Raising a lower bound with cutting planes, one fixed square at a time: the π electrons of thiirene with its C2–H5 bond stretched to 1.75 Å

Thiirene (C₂H₂S, SMILES C1=CS1, with its heavy atoms numbered from the left), with its C2–H5 bond stretched from 1.06 to 1.75 Å. Bond lengths in Å: C1–C2 1.28. We keep 4 electrons in 3 localized RHF/cc-pVDZ orbitals, and freeze the other 26. Filled in the mean field: 1 = π(C1–C2), 2 = p(S). Empty: 3 = π*(C1–C2).

Let a_p and b_p remove an up and a down electron from orbital p, and E_pq = a_p†a_q + b_p†b_q. Then H = Σ h_pq E_pq + ½ Σ (pq|rs) (E_pq E_rs − δ_qr E_ps) is defined by these rounded integrals, with h_pq = h_qp and (pq|rs) = (qp|rs) = (rs|pq). Any others are set to zero. That can drop small repulsion integrals, apart from their mean field, which we add to h. With that and the rounding, this H is only a model of the active space. Energies are in millihartree.
h11 = −1423, h22 = −1342, h33 = −1089, h12 = −101, h13 = −3, h23 = −2
(11|11) = 476, (11|22) = 256, (11|33) = 477, (22|22) = 475, (22|33) = 250, (33|33) = 507
(12|12) = 3, (13|13) = 138
(11|12) = 6, (11|13) = 3, (22|12) = 4, (22|23) = 2, (33|12) = 5, (33|13) = −6

E₀ is the lowest energy of this finite-basis H for 4 electrons with total spin 0. ⟨H⟩ is linear in the moments γ_pq = ⟨E_pq⟩ and Γ(pq|rs) = ⟨E_pq E_rs⟩ − δ_qr γ_ps, the spin-free one- and two-electron reduced density matrices (RDMs). As H is real, we can take the state to be real, with γ_pq = γ_qp and Γ(pq|rs) = Γ(rs|pq) = Γ(qp|sr). Minimizing ⟨H⟩ over all values of the moments that meet a chosen set of necessary conditions is a semidefinite program, and gives a lower bound (the variational 2-RDM method, or bootstrap).

Our operators are the excitations E_pq, the triplet excitations M_pq = √6 b_p†a_q, the singlet pairs S_pq = b_q a_p + b_p a_q, the triplet pairs T_pq = √6 a_q a_p, the hole pairs S† and T†, and c_p = √2 a_p and c†. The square roots only clear fractions. Averaging a state over all directions of its spin leaves γ and Γ unchanged, so we always do so, for trial states too. Then γ and Γ determine the averages of our operators' products. Normal ordering gives
⟨E_pq†E_rs⟩ = δ_pr γ_qs + Γ(qp|rs)
⟨M_pq†M_rs⟩ = 3δ_pr γ_qs − Γ(qp|rs) − 2Γ(qs|rp)
⟨S_pq†S_rs⟩ = Γ(pr|qs) + Γ(ps|qr)
⟨T_pq†T_rs⟩ = Γ(pr|qs) − Γ(ps|qr)
⟨c_p†c_q⟩ = γ_pq
For holes, replace γ_pq by 2δ_pq − γ_pq, and add 2δ_pq w_rs + 2δ_rs w_pq − δ_ps w_rq − δ_rq w_ps to each Γ(pq|rs), where w = δ − γ.

The N-representability conditions that we impose are:
- Sum rules, two for the number of electrons and one for the total spin: R = Σ γ_pp − 4, R_pq = Σ_r Γ(pq|rr) − 3γ_pq and V_pq = Σ_r Γ(pr|rq) are zero.
- Box bounds: 0 ≤ γ_pp ≤ 2, 0 ≤ Γ(pp|qq) ≤ 4, and any other γ is within ±1 and Γ within ±2.
- ⟨A†A⟩ ≥ 0 for each single operator A above.
- The square O†O has ⟨O†O⟩ ≥ 0 for every real combination O of the operators in a chosen basis, so that their moment matrix ⟨A†B⟩ is positive semidefinite. It has a block for each type of operator, and the constant 1 counts as type E. Complete blocks give the P (S, T), Q (S†, T†) and G (E, M) conditions. With only two holes, Q alone would already be exact.

This H is small enough to diagonalize, so we do that first. To make a trial state, we take the main kets of the exact lowest state, and optimize and round their amplitudes. This trial state, which we don't normalize, gives an upper bound. In its kets, pq creates the singlet pair a_p†b_q† + a_q†b_p†, and pp creates a_p†b_p†.
ψ = 50|11 22⟩ − 10|22 33⟩ − |12 33⟩
Its energy is U ≈ −3588.663, and its correlation energy, counted from its first ket, is 28. The orbitals hold 1.92, 2.00 and 0.08 electrons. By the gap we mean U minus the lower bound, and by a gain or loss a rise or fall of the lower bound. We also solve with complete blocks beforehand, and use that bound and E₀ to judge our progress and decide when to stop.

We start with an empty basis. The bound is then −4072.

Instead of enlarging the basis, we now add cutting planes: single conditions ⟨O†O⟩ ≥ 0, in which O has up to 4 terms with fixed coefficients. The problem is then a linear program. The most violated cut on a few operators is the lowest eigenvector of their moment matrix at the minimizer. We also try 1 − θ times that matrix plus θ times the trial state's, which favours an O that nearly annihilates ψ. The eigenvectors are scaled and rounded to integers.

If the square averages to −v at the minimizer and to s in ψ, then moving the minimizer a fraction v/(v + s) of the way to ψ satisfies the cut. So its gain has the ceiling gap × v/(v + s). At each step we search all the operators, in the basis or not, for small sets that give a violated cut, and shortlist up to ten by cheap estimates that use ψ. We make their cuts for θ = 0, 0.5, 0.8 and 0.95, and discard any that the minimizer satisfies. We try the rest by solving again, and keep the best. Those that we show or work through are picked afterwards: the winner, and a random sample that favours cuts from the same set. Choices are made before rounding, and ties or very near ties are broken arbitrarily. Gains, losses and computed bounds follow from the rounded gaps, so a very small gain or loss shows as zero. Moments, matrix entries, weights and other diagnostics are each rounded from unrounded values, so they can disagree in the last digits, or show as zero when small. Numbers are computed in floating point unless they are called proved. Proved bounds are rounded outwards, and the windows between them come from the printed numbers, as do percentages. By the minimizer we mean the optimal moments, taken near their analytic centre if they aren't unique.

The dual solution is a certificate: it writes ⟨H⟩ as the bound plus nonnegative terms, such as weighted squares. A term's slack is its value in ψ, so the slacks add up to the gap and show where the bound, or ψ, falls short. In a tight certificate, an operator's square can therefore have a large weight only if the operator nearly annihilates ψ. A certificate's split into squares isn't unique, so squares that we quote in different places can come from different splits.

Step 1. The gap is 483. We try 15 cuts, and show 7.
Terms with most slack, taking at most one from each block: 138(2 + Γ(13|13)) has 223; 166(1 − γ12) has 165.
The minimizer has Γ(13|13) = −2 (−0.38 in ψ; coefficient 138 in ⟨H⟩, counting every term with this moment). For A = M13 and B = M31,
⟨A†A⟩ = 3γ33 − 2Γ(11|33) − Γ(13|31) = 0
⟨A†B⟩ = −3Γ(13|13) = 6, ⟨B†B⟩ = 3γ11 − 2Γ(11|33) − Γ(13|31) = 6
In ψ, these entries are 0.233; 1.153, 5.76.
θ | O | ⟨O†O⟩ | in ψ | ceiling | gain
0 | 2A − B | −18 | 2.1 | 433 | 207
0.8 | 3A − B | −30 | 0.9 | 469 | 230
0.95 | 4A − B | −42 | 0.3 | 480 | 241
0.8 | 3 E13 + E31 | −10 | 0.3 | 469 | 230
0 | 2 S33 + S11 | −12 | 1.4 | 433 | 207
0.8 | 3 S11† + S33† | −20 | 0.6 | 469 | 230
0 | c1† + c2† | −2.0 | 0.06 | 469 | 170
We keep the square of 4 M13 − M31. To see why M13 and M31 go together, note that M13|22 33⟩ = −M31|11 22⟩. These kets have amplitudes −10 and 50 in ψ, so they cancel in M13 − 0.2 M31. Its square averages to 0.0023 in ψ, against 0.23 for M13 alone.

Step 2. The gap is 241.5. We try 14 cuts, and show 5.
Terms with most slack: 166(1 − γ12) has 165.
The minimizer has γ12 = 1 (0.01 in ψ; coefficient −202 in ⟨H⟩). For A = c1† and B = c2†,
⟨A†A⟩ = 2 − γ11 = 0
⟨A†B⟩ = −γ12 = −1, ⟨B†B⟩ = 2 − γ22 = 0
In ψ, these entries are 0.08; −0.008, 0.00.
θ | O | ⟨O†O⟩ | in ψ | ceiling | gain
0 | A + B | −2.0 | 0.06 | 234 | 166.0
0.95 | 2B + A | −4.0 | 0.05 | 239 | 170.0
0 | 2 E12 − 1 | −3.0 | 1.3 | 168 | 61.3
0 | 2 E12 + 2 E21 − 2 E33 − E22 | −64 | 5.2 | 223 | 22.0
0 | M22 − M23 | −16 | <0.1 | 242 | 10.7
We keep the square of 2 c2† + c1†. Since c1† puts an electron into the nearly full π(C1–C2), it nearly annihilates ψ, and its square averages to only 0.078 there.

Step 3. The gap is 71.5. We try 8 cuts, and show 5.
Terms with most slack: 14(2 − Γ(13|33)) has 28; 4.0(2 + Γ(11|13)) has 8.
The minimizer has Γ(13|33) = 2 (0.00 in ψ; coefficient −12 in ⟨H⟩). For A = E13 and B = E33,
⟨A†A⟩ = γ33 + Γ(13|31) = 0
⟨A†B⟩ = Γ(13|33) = 2, ⟨B†B⟩ = γ33 + Γ(33|33) = 0
In ψ, these entries are 0.0776; 0, 0.157.
θ | O | ⟨O†O⟩ | in ψ | ceiling | gain
0 | A − B | −4.0 | 0.23 | 68 | 28.0
0.5 | 2 E33 − E31 | −8.7 | 2.5 | 56 | 16.7
0.8 | M13 + M33 | −12 | 0.2 | 70 | 28.0
0 | M22 − M23 | −16 | <0.1 | 72 | 10.7
0 | S13 + S23 − S33 | −16 | 0.3 | 70 | 6.7
We keep the square of E13 − E33. Since E13 puts an electron into the nearly full π(C1–C2), it nearly annihilates ψ, and its square averages to only 0.078 there.

Step 4. The gap is 43.5. We try 11 cuts, and show 4.
Terms with most slack: 3.4(2 + Γ(11|13)) has 7; 3.0(2 + Γ(12|12)) has 6.
The minimizer has Γ(22|23) = −2 (0.00 in ψ; coefficient 4 in ⟨H⟩) and Γ(12|22) = 2 (0.01 in ψ; coefficient 8 in ⟨H⟩). For A = S12†, B = S22† and C = S23†,
⟨A†A⟩ = 2 − γ11 − γ22 + Γ(11|22) + Γ(12|21) = 0
⟨A†B⟩ = −2γ12 + 2Γ(12|22) = 4, ⟨B†B⟩ = 4 − 4γ22 + 2Γ(22|22) = 0
⟨A†C⟩ = −γ13 + Γ(12|23) + Γ(13|22) = 4, ⟨B†C⟩ = −2γ23 + 2Γ(22|23) = −5.33, ⟨C†C⟩ = 2 − γ22 − γ33 + Γ(22|33) + Γ(23|32) = 0
In ψ, these entries are 0.00; 0, 0; 0, 0, 0.
θ | O | ⟨O†O⟩ | in ψ | ceiling | gain
0 | A − B − C | −27 | <0.1 | 44 | 22.7
0.5 | M11 − M12 − M13 − M22 | −52 | 0.4 | 43 | 18.0
0 | M11 − M13 | −12 | 0.2 | 43 | 12.0
0.8 | 3 S23 − S12 + S22 | −50 | 6.6 | 38 | 15.3
We keep the square of S12† − S22† − S23†.

Step 5. The gap is 20.84. We try 6 cuts, and show 5.
The minimizer has Γ(12|12) = −2 (0.00 in ψ; coefficient 3 in ⟨H⟩). For A = E12 and B = E21,
⟨A†A⟩ = γ22 + Γ(12|21) = 0
⟨A†B⟩ = Γ(12|12) = −2, ⟨B†B⟩ = γ11 + Γ(12|21) = 0
In ψ, these entries are 0.08; 0, 0.00.
θ | O | ⟨O†O⟩ | in ψ | ceiling | gain
0 | A + B | −4.0 | 0.08 | 20.4 | 6.00
0.8 | E12 + E21 − E33 | −12 | 0.2 | 20.5 | 6.00
0.8 | M13 + M22 + M23 | −28 | 0.2 | 20.7 | 4.00
0.95 | M21 + M33 | −12 | 0 | 20.8 | 4.00
0.95 | S11† + S22† | −8.0 | 0.15 | 20.5 | 6.00
We keep the square of E12 + E21.

Step 6. The gap is 14.84. We try 6 cuts, and show 4.
Terms with most slack: 1.5(2 − Γ(12|33)) has 3.0; the square of c2† + 0.5 c1† with weight 172 has 2.1; 1.0(2 + Γ(11|13)) has 2.0.
The minimizer has Γ(13|32) = 2 (−0.01 in ψ; coefficient 0 in ⟨H⟩) and Γ(12|33) = 2 (0.02 in ψ; coefficient 10 in ⟨H⟩). For A = M12 and B = M33,
⟨A†A⟩ = 3γ22 − 2Γ(11|22) − Γ(12|21) = 0
⟨A†B⟩ = −Γ(12|33) − 2Γ(13|32) = −6, ⟨B†B⟩ = 3γ33 − 3Γ(33|33) = 0
In ψ, these entries are 0.23; 0, 0.
θ | O | ⟨O†O⟩ | in ψ | ceiling | gain
0 | A + B | −12 | 0.2 | 14.6 | 4.00
0.8 | M13 + M22 + M23 | −28 | 0.2 | 14.7 | 4.00
0.8 | S13 − S23 | −8.0 | 0.06 | 14.7 | 4.00
0.95 | S13† − S23† | −8.0 | 0 | 14.8 | 4.00
We keep the square of M12 + M33.

Step 7. The gap is 10.84. We try 14 cuts, and show 5.
Terms with most slack: the square of c2† + 0.5 c1† with weight 174 has 2.2; 1.0(2 + Γ(11|13)) has 2.1; the square of E13 − E33 with weight 8.5 has 2.0.
The minimizer has Γ(11|13) = −2 (0.00 in ψ; coefficient 6 in ⟨H⟩) and Γ(13|22) = 2 (0.00 in ψ; coefficient 0 in ⟨H⟩). For A = E11, B = E13 and C = E22,
⟨A†A⟩ = γ11 + Γ(11|11) = 4
⟨A†B⟩ = γ13 + Γ(11|13) = −2, ⟨B†B⟩ = γ33 + Γ(13|31) = 0
⟨A†C⟩ = Γ(11|22) = 4, ⟨B†C⟩ = Γ(13|22) = 2, ⟨C†C⟩ = γ22 + Γ(22|22) = 4
In ψ, these entries are 3.84; 0, 0.08; 3.844, 0, 4.00.
θ | O | ⟨O†O⟩ | in ψ | ceiling | gain
0 | A + B − C | −8.0 | 0.23 | 10.5 | 4.00
0.95 | M11 − M13 − M22 | −24 | 0.2 | 10.8 | 4.00
0.5 | M21 + M23 | −12 | <0.1 | 10.8 | 4.00
0.8 | S11† + S13† | −8.0 | 0.15 | 10.6 | 4.00
0.8 | S12† + S22† − S23† | −16 | <0.1 | 10.8 | 4.00
We keep the square of E11 + E13 − E22. Note that E11|11 22⟩ = E22|11 22⟩. So this ket of ψ is annihilated by E11 − E22. Its square averages to 0.15 in ψ, against 3.8 for E11 alone.

Step 8. The gap is 6.84. We try 16 cuts, and show 7.
The minimizer has γ33 = 0 (0.08 in ψ). For A = E13 and B = E31,
⟨A†A⟩ = γ33 + Γ(13|31) = 0
⟨A†B⟩ = Γ(13|13) = −0.250, ⟨B†B⟩ = γ11 + Γ(13|31) = 2
In ψ, these entries are 0.07763; −0.3843, 1.9216.
θ | O | ⟨O†O⟩ | in ψ | ceiling | gain
0 | 7A + B | −1.5 | 0.35 | 5.5 | 0.61
0.5 | 6A + B | −1.0 | 0.10 | 6.2 | 0.70
0.8 | 11A + 2B | −3.0 | 0.17 | 6.5 | 0.76
0.95 | 5A + B | −0.50 | 0.019 | 6.6 | 0.84
0.95 | 5 M13 − M31 | −1.5 | 0.06 | 6.6 | 0.84
0.95 | 5 S33 + S11 | −1.0 | 0.08 | 6.3 | 0.84
0.95 | 5 S11† + S33† | −1.0 | 0 | 6.8 | 0.84
We keep the square of 5 E13 + E31. Note that E13|22 33⟩ = E31|11 22⟩. These kets have amplitudes −10 and 50 in ψ, so they cancel in E13 + 0.2 E31. Its square averages to 0.00077 in ψ, against 0.078 for E13 alone.

Step 9. The gap is 6.00. We try 19 cuts, and show 7.
Terms with most slack: the square of c2† + 0.5 c1† with weight 174 has 2.2; the square of E13 − E33 with weight 8.5 has 2.0; the square of M13 − 0.25 M31 with weight 81 has 1.4.
The minimizer has Γ(13|33) = 0.14 (0.00 in ψ; coefficient −12 in ⟨H⟩). For A = M33 and B = M13,
⟨A†A⟩ = 3γ33 − 3Γ(33|33) = 0
⟨A†B⟩ = −3Γ(13|33) = −0.43, ⟨B†B⟩ = 3γ33 − 2Γ(11|33) − Γ(13|31) = 0.29
In ψ, these entries are 0; 0, 0.233.
θ | O | ⟨O†O⟩ | in ψ | ceiling | gain
0 | 3A + 2B | −4.0 | 0.93 | 4.9 | 1.89
0.5 | 2A + B | −1.4 | 0.23 | 5.2 | 2.02
0.8 | 3A + B | −2.3 | 0.23 | 5.5 | 2.16
0.95 | 8A + B | −6.6 | 0.23 | 5.8 | 2.32
0.95 | 5 M33 − 3 M11 + M13 | −6.6 | 0.25 | 5.8 | 0.73
0 | 4 T13 − T23 | −0.29 | 0.085 | 4.6 | 1.94
0.5 | 5 c2† + c1† | −0.14 | 0.020 | 5.3 | 1.55
We keep the square of 8 M33 + M13.

Step 10. The gap is 3.68. We try 16 cuts, and show 6.
Terms with most slack: the square of c2† + 0.5 c1† with weight 174 has 2.2; the square of M13 − 0.25 M31 with weight 50 has 0.8.
The minimizer has Γ(12|33) = 0.10 (0.02 in ψ; coefficient 10 in ⟨H⟩). For A = T13 and B = T23,
⟨A†A⟩ = Γ(11|33) − Γ(13|31) = 0
⟨A†B⟩ = Γ(12|33) − Γ(13|32) = 0.0714, ⟨B†B⟩ = Γ(22|33) − Γ(23|32) = 0.286
In ψ, these entries are 0.0023; 0.02306, 0.233.
θ | O | ⟨O†O⟩ | in ψ | ceiling | gain
0 | 4A − B | −0.29 | 0.085 | 2.85 | 0.75
0.5 | 5A − B | −0.43 | 0.060 | 3.2 | 0.66
0.8 | 7A − B | −0.71 | 0.023 | 3.6 | 0.58
0.95 | 9A − B | −1.0 | <0.01 | 3.7 | 0.54
0 | 2 M21 + 2 M23 + M13 | −2.2 | 0.15 | 3.4 | 0.00
0.95 | M21 + M23 | −0.41 | 0.002 | 3.7 | 0.14
We keep the square of 4 T13 − T23.

Step 11. The gap is 2.933. We try 17 cuts, and show 5.
The minimizer has γ11 = 1.97 (1.92 in ψ). For A = S11† and B = S33†,
⟨A†A⟩ = 4 − 4γ11 + 2Γ(11|11) = 0.0432
⟨A†B⟩ = 2Γ(13|13) = −0.576, ⟨B†B⟩ = 4 − 4γ33 + 2Γ(33|33) = 3.91
In ψ, these entries are 0.1537; −0.7686, 3.843.
θ | O | ⟨O†O⟩ | in ψ | ceiling | gain
0 | 6A + B | −1.4 | 0.15 | 2.65 | 0.389
0.8 | 11A + 2B | −4.5 | 0.15 | 2.84 | 0.438
0.95 | 5A + B | −0.77 | 0 | 2.93 | 0.590
0.5 | 6 M13 − M31 | −2.2 | 0.31 | 2.57 | 0.383
0.5 | 2 M33 + M13 | −0.35 | 0.23 | 1.77 | 0.404
We keep the square of 5 S11† + S33†. Note that S11†|22 33⟩ = S33†|11 22⟩. These kets have amplitudes −10 and 50 in ψ, so they cancel in S11† + 0.2 S33†. Its square averages to 0 in ψ, against 0.15 for S11† alone.

Steps 12 to 21, showing only what we keep:
step | gap | θ | O | ⟨O†O⟩ | in ψ | ceiling | gain
12 | 2.343 | 0.5 | 3 S13 − S33 | −0.35 | 0.16 | 1.61 | 0.498
13 | 1.845 | 0.5 | 14 S11† + 3 S33† | −0.46 | 0.15 | 1.39 | 0.307
14 | 1.538 | 0.8 | 4 E21 + E12 − E33 | −1.0 | 0.11 | 1.39 | 0.168
15 | 1.370 | 0.95 | 16 S13† + S11† | −4.3 | 0.15 | 1.32 | 0.135
16 | 1.235 | 0 | S13† + S23† | −0.14 | 0 | 1.24 | 0.061
17 | 1.174 | 0 | M21 − M23 | −0.071 | 0.0023 | 1.14 | 0.152
18 | 1.022 | 0 | 7 E21 − E33 | −0.12 | 0.017 | 0.90 | 0.734
19 | 0.288 | 0.8 | 18 S22† + S11† | −1.0 | 0.15 | 0.250 | 0.039
20 | 0.249 | 0.95 | 9 M23 + M13 | −0.56 | 0.005 | 0.247 | 0.113
21 | 0.136 | 0.5 | 40 S13† + S11† | −0.25 | 0.15 | 0.085 | 0.028

With 21 cuts, the bound is −3588.771 and the gap is 0.108. We stop here, because little is left to gain in this way. These are the cuts' weights in the final certificate, and what each is now worth:
step | gain when added | weight now | loss if removed now
1 | 241 | 0 | 0.000
2 | 170.0 | 0 | 0.000
3 | 28.0 | 0 | 0.000
4 | 22.7 | 1.0 | 18.63
5 | 6.00 | 0 | 0.000
6 | 4.00 | 0 | 0.000
7 | 4.00 | 0 | 0.000
8 | 0.84 | 0.058 | 0.000
9 | 2.32 | 0 | 0.000
10 | 0.75 | 0 | 0.000
11 | 0.590 | 6.3 | 0.668
12 | 0.498 | 0 | 0.000
13 | 0.307 | 0.071 | 0.030
14 | 0.168 | 0 | 0.000
15 | 0.135 | 0 | 0.000
16 | 0.061 | 32 | 0.860
17 | 0.152 | 2.7 | 0.058
18 | 0.734 | 3.2 | 0.355
19 | 0.039 | 0.042 | 0.025
20 | 0.113 | 1.6 | 0.113
21 | 0.028 | 0.11 | 0.028
Putting the cuts' terms into the basis instead (25 more operators), so that the solver can choose the coefficients, leaves a gap of 0.046.

Completing every block, which gives all of P, Q and G, would leave a gap of 0.046. Adding the T1 and T2 conditions as well, ⟨O†O + OO†⟩ ≥ 0 for every cubic O, would leave 0.046.

For a proof in whole numbers, we take the conditions that we chose, and leave out operators or split blocks wherever that loses little. We then search for whole numbers near their sum-of-squares certificate for 4000⟨H⟩, by lattice reduction and simulated annealing, having found nothing good enough for 10⟨H⟩, 20⟨H⟩, 40⟨H⟩, 100⟨H⟩, 400⟨H⟩ or 1000⟨H⟩.

Single squares, with |O|² = O†O: 13208|7 E21 − E33|² + 10667|M21 − M23|² + 6040|9 M23 + M13|² + 230585|S23†|² + 126523|S13†|² + 4000|S12† − S22† − S23†|² + 25122|5 S11† + S33†|² + 295|14 S11† + 3 S33†|² + 125769|S13† + S23†|² + 450|40 S13† + S11†|² + 167|18 S22† + S11†|²
Sum rules: −2138380 R + 170191 R11 + 190818 R12 − 34668 R13 + 871144 R22 + 768305 R33 − 591165 V11 − 142818 V12 − 13332 V13 − 37360 V22 + 176913 V33
Subtract the averages of all these from 4000⟨H⟩. For example, these coefficients of 4000⟨H⟩ split as follows:
γ12: −808000 = −235538 (single squares) − 572454 (sum rules) − 8 (remainder)
γ13: −24000 = −128002 (single squares) + 104004 (sum rules) − 2 (remainder)
γ23: −16000 = −16000 (single squares)
Γ(11|12): 48000 = 48000 (sum rules)
Γ(11|13): 24000 = 72000 (single squares) − 48000 (sum rules)
Γ(12|21): 12000 = 640525 (single squares) − 628525 (sum rules)
Γ(12|22): 32000 = −16000 (single squares) + 48000 (sum rules)
Γ(12|33): 40000 = −150814 (single squares) + 190818 (sum rules) − 4 (remainder)
Γ(13|13): 552000 = 552000 (single squares)
Γ(13|31): 552000 = 966252 (single squares) − 414252 (sum rules)
The remainder is −14316300 − 8γ12 − 2γ13 − 19402γ22 − Γ(11|22) + 9292Γ(11|33) − 24Γ(12|12) − 2Γ(12|23) − 4Γ(12|33) + 11Γ(22|33) + 20Γ(33|33), which by the box bounds is at least −14355178.
So E₀ ≥ −14355178/4000. The computed bound was −3588.771, so this shorter proof gives up 0.024.

With the trial state, we have proved −3588.795 ≤ E₀ ≤ −3588.663, a window of 0.132, or 0.47% of ψ's correlation energy. Our earlier diagonalization gave E₀ ≈ −3588.709, so the lower bound is off by 0.086 and the upper by 0.046.